Ground-state positivity for an Ising–XXZ model on a star with three arms

Each site has a spin ½ with Pauli matrices X, Y, Z, and a string is a product of these. Without a trial state, bound ⟨O⟩ from below in every ground state, for
  H = −Z₁Z₂ − Z₁Z₃ − Z₁Z₄ + 2X₁X₄ + 2Y₁Y₄
    O = −X₁X₄

Lower bounds are rounded down. Percentages come from the rounded numbers as printed.

No operator A can lower a ground state's energy E₀, so ⟨A†[H, A]⟩ = ⟨A†(H − E₀)A⟩ ≥ 0. Write Re for the Hermitian part. Squares have nonnegative means in any state. A commutator with H has mean 0 in any eigenstate. Take
  A₁ = 15Y₄ − 10iX₁Z₄ + 2Z₁Z₂Y₄ − iZ₁X₄
    [H, A₁] = −20Y₁Z₂Z₄ − 42Y₄ + 4iZ₂X₄ − 20Y₁Z₃Z₄ + 30iZ₁X₄ − 24Y₁ + 60iX₁Z₄ + 8iX₁Z₂
    Re(A₁†[H, A₁]) = −1260 + 112Z₁Z₂ + 40Z₂Z₄ + 200Z₁Z₃ + 740Z₁Z₄ − 736Y₁Y₄ − 1384X₁X₄ − 40X₁Z₂Z₃X₄
  A₂ = 19 + 20X₁X₄ − 8Z₁Z₂ − 10Z₁Z₄ + 9Y₁Y₄ + 9iY₁Z₃X₄
    A₂†A₂ = 1087 + 940X₁X₄ − 304Z₁Z₂ − 740Z₁Z₄ + 742Y₁Y₄ − 360Z₁Z₃ + 160Z₂Z₄ − 144X₁Z₂Z₃X₄ + 162Z₃Z₄
  i[H, Y₁Z₂X₄]/2 = −X₁X₄ − X₁Z₂Z₃X₄ − 2Z₁Z₂ + 2Z₂Z₄, whose mean is 0
  i[H, Y₁Z₃X₄]/2 = −X₁Z₂Z₃X₄ − X₁X₄ − 2Z₁Z₃ + 2Z₃Z₄, whose mean is 0
Let W = Re(A₁†[H, A₁]) + A₂†A₂ − 100(i[H, Y₁Z₂X₄]/2) − 81(i[H, Y₁Z₃X₄]/2), and compare it with O term by term:
operator | coefficient in W | in 263·O
X₁X₄ | −1384 + 940 − 100·(−1) − 81·(−1) = −263 | −263
Z₁Z₂ | 112 − 304 − 100·(−2) = 8 | 0
Z₂Z₄ | 40 + 160 − 100·2 = 0 | 0
Z₁Z₃ | 200 − 360 − 81·(−2) = 2 | 0
Z₁Z₄ | 740 − 740 = 0 | 0
Y₁Y₄ | −736 + 742 = 6 | 0
X₁Z₂Z₃X₄ | −40 − 144 − 100·(−1) − 81·(−1) = −3 | 0
Z₃Z₄ | 162 − 81·2 = 0 | 0
1 | −1260 + 1087 = −173 | 0
So 263·O = W + 173 − 8Z₁Z₂ − 2Z₁Z₃ − 6Y₁Y₄ + 3X₁Z₂Z₃X₄. As ⟨W⟩ ≥ 0 and no string's mean exceeds 1 in size, ⟨O⟩ ≥ (173 − 8 − 2 − 6 − 3)/263 = 154/263 ≥ 0.5855.

Numerically (uncertified) the least mean is 0.894, of which the bound proves 65%.